Moment hierarchy for the mixed-spin (1, 1/2) Heisenberg model on a bond-depleted body-centred cubic lattice, J = (1, 1)

Spins 1 (A sites) and 1/2 (B sites) sit on an infinite body-centred cubic lattice with 1/2 of its bonds removed. Its 3D cell has six sites (A1 to A3, B1 to B3), and B3(0,0,−1) is B3 shifted by (0,0,−1) cells. Each cell's twelve bonds form two symmetry classes:
class 1, J₁ = 1: A1–B1, A1–B2, A2–B1, A2–B3(0,0,−1), A3–B2, A3–B3 (making chains)
class 2, J₂ = 1: A1–B1(0,1,0), A1–B2(1,0,0), A2–B1(0,1,0), A2–B3(−1,−1,−1), A3–B2(1,0,0), A3–B3(−1,−1,0) (making chains)
H = Σ J Sᵢ·Sⱼ counts each bond once, with ħ = 1. Bound the ground-state energy per site, e.

Bounds and proved ranges are rounded outwards (lower ends down, upper ends up). Gaps and percentages come from the printed numbers.

Let c₁, c₂ be the means of ⟨S·S⟩ over each class. Then e = c₁ + c₂. Squares give a first bound. Their four-spin terms cancel by S×S = iS, and an unbonded pair is given its extreme S·S.
Let S be B1's spin, and L₁ the sum over A1, A2 and L₂ the sum over A1(0,−1,0), A2(0,−1,0). For U = −5S − 0.5 L₁ − 0.5 L₂ + iS×(L₁ + L₂) and V = 2.5 + S·(L₁ + L₂),
  0 ≤ U†·U + V² = 25 + 18S·L₁ + 18S·L₂ + L₁² + 2L₁·L₂ + L₂².
On average S·L₁ = 2c₁, S·L₂ = 2c₂, L₁² ≤ 6, L₁·L₂ ≤ 4 and L₂² ≤ 6, so 36c₁ + 36c₂ ≥ −45.
Multiplying by 1/36 gives e ≥ −1.2500.

Any state bounds e from above. These repeat a unit along the given cell vectors, perhaps with commuting or disjoint gates on top, so that interval arithmetic can evaluate them on the infinite lattice.
optimized unit | repeated by | e ≤
six unentangled spins | (1,0,0) (0,1,0) (0,0,1) | −1 + 10⁻⁶
six spins with 12 commuting gates exp(−iθSᶻSᶻ), one a bond, in local axes | (1,0,0) (0,1,0) (0,0,1) | −1.1799
two 12-site clusters | (2,2,0) (1,0,1) (0,1,1) | −1.1160
one 12-site cluster joined by four 3-site gates | (1,2,0) (1,0,0) (0,0,1) | −1.1832

The matrix ⟨P†Q⟩ over any list of operators is positive semidefinite in every state. A ground state averaged over symmetries keeps its energy, so entries can be equated under translations and 6 point operations, and many vanish or coincide by spin symmetries and time reversal. Optimizing over the remaining entries, or moments, is a semidefinite program, whose dual certificate is verified in interval arithmetic. Lists are centred on A1 and B1, with 1 included, and reach is the sum of an operator's sites' distances from the centre, in bonds. For example, with A1, B1, B1(0,1,0) as sites 0 to 2, the matrix's real part, summed over components, includes
P \ Q | S₀ | S₁ | S₂ | iS₀×S₁ | iS₀×S₂
S₀ | 2 | c₁ | c₂ | −c₁ | −c₂
S₁ | c₁ | 3/4 | ⟨S₁·S₂⟩ | c₁ | 0
S₂ | c₂ | ⟨S₁·S₂⟩ | 3/4 | 0 | c₂
iS₀×S₁ | −c₁ | c₁ | 0 | 1 − (1/2)c₁ | 2⟨S₁·S₂⟩ − Re⟨(S₀·S₁)(S₀·S₂)⟩
iS₀×S₂ | −c₂ | 0 | c₂ | 2⟨S₁·S₂⟩ − Re⟨(S₀·S₁)(S₀·S₂)⟩ | 1 − (1/2)c₂

rung | operators added (how many at each centre) | moments | e ≥ | relative gap to −1.1832 | uncertified c₁, c₂ | seconds
1 | Sᵢ to reach 1 (5+5) | 9 | −2.4495 | 107% | −1.22, −1.22 | <0.1
2 | Sᵢ to reach 3 (39+39) | 149 | −2.4495 | 107% | −1.22, −1.22 | <0.1
3 | Sᵢ·Sⱼ on bonds to reach 3 (16+16) | 214 | −1.5448 | 31% | −0.77, −0.77 | 0.1
4 | Sᵢ×Sⱼ on bonds to reach 3 (16+16) | 335 | −1.2880 | 8.9% | −0.64, −0.64 | 0.2
5 | rank-2 SᵢSⱼ on bonds to reach 3 (16+16) | 335 | −1.2880 | 8.9% | −0.64, −0.64 | 0.2
6 | products of spins two steps apart to reach 2 (48+48) | 804 | −1.2208 | 3.2% | −0.61, −0.61 | 0.7
7 | three-spin products to reach 2 (24+24) | 1000 | −1.2197 | 3.1% | −0.61, −0.61 | 1
8 | Sᵢ·Sⱼ on bonds to reach 5 (44+44); Sᵢ×Sⱼ on bonds to reach 5 (44+44); rank-2 SᵢSⱼ on bonds to reach 5 (44+44); three-spin products to reach 4 (80+80) | 3601 | −1.2140 | 2.6% | −0.61, −0.61 | 20
Rank 2 is the symmetric traceless part of the tensor product, and pairs two steps apart get all three products. Three-spin products live on connected triples, as Sᵢ(Sⱼ·Sₖ) and Sᵢ·(Sⱼ×Sₖ). The levels of a four-arm star require 2c₁ + 2c₂ ≥ −2.5, but rungs 1, 2, 3, 4 and 5 have −4.88, −4.88, −3.08, −2.56 and −2.56. Rung 6 has −2.44.

Starting from rung 7's −1.2197, each group of operators is either dropped or extended by one shell, and the extensions' gains were used to choose rung 8:
operators | e ≥ if dropped | next reach (how many) | moments | e ≥ if extended
Sᵢ | −1.2489 | 4 (85+85) | 2018 | −1.2182
Sᵢ·Sⱼ on bonds | −1.2246 | 5 (44+44) | 1502 | −1.2197
Sᵢ×Sⱼ on bonds | −1.2414 | 5 (44+44) | 2004 | −1.2171
rank-2 SᵢSⱼ on bonds | −1.2197 | 5 (44+44) | 2506 | −1.2197
products of spins two steps apart | −1.2397 | not run | – | –
three-spin products | −1.2208 | 3 (72+72) | 1796 | −1.2157
Dropping Sᵢ costs most, 0.0292 or 80% of that rung's gap. Of the extensions that were run, that of three-spin products gains most, 0.004 or 11% of that rung's gap. Adding Sᵢ·Sⱼ on bonds gained 0.9047 at first, but only 0.0049 of that is lost by dropping them now.

Rung 8 raises the −1.2500 worked out above to −1.2140, with a separate certificate that isn't printed. So −1.2140 ≤ e ≤ −1.1832, which is 0.1832 to 0.2140 below the unentangled state's −1. Quantum Monte Carlo on 864 sites at temperature 1/20 gives an uncertified −1.1997 ± 0.0002, 46% of the way from the lower bound to the upper. Minimizing and maximizing a mean under rung 7 and e ≤ −1.1832 bounds it too.
symmetry-averaged mean | rung 8, uncertified | best trial state | proved range
c₁ | −0.607 | −0.608 | −0.689 to −0.494
c₂ | −0.607 | −0.576 | −0.689 to −0.494
S·S on A1–A2 (2 steps) | 0.944 | not run | ≥ 0.734
S·S on A1–A1(1,0,0) (2 steps) | 0.912 | not run | 0.702 to 0.991
S·S on A1–B3 (3 steps) | −0.419 | not run | −0.614 to −0.147
S·S on A1–B1(1,1,0) (3 steps) | −0.412 | not run | −0.604 to −0.135
S·S on A1–A2(1,0,0) (4 steps) | 0.911 | not run | not run

At other values of J₂, rung 7 and a state with commuting gates, its repeating unit and angles chosen afresh for each row, give these bounds, beside the rung's uncertified means:
J₂ | e ≥ | e ≤ | relative gap | c₁ | c₂ | S·S on A1–A2
0.25 | −0.8209 | −0.7879 | 4.2% | −0.72 | −0.41 | 0.93
0.5 | −0.9363 | −0.9044 | 3.5% | −0.68 | −0.51 | 0.94
0.75 | −1.0719 | −1.0366 | 3.4% | −0.64 | −0.57 | 0.95
1.25 | −1.3757 | −1.3307 | 3.4% | −0.58 | −0.64 | 0.95
1.5 | −1.5375 | −1.4867 | 3.4% | −0.55 | −0.66 | 0.95
2 | −1.8726 | −1.8088 | 3.5% | −0.51 | −0.68 | 0.94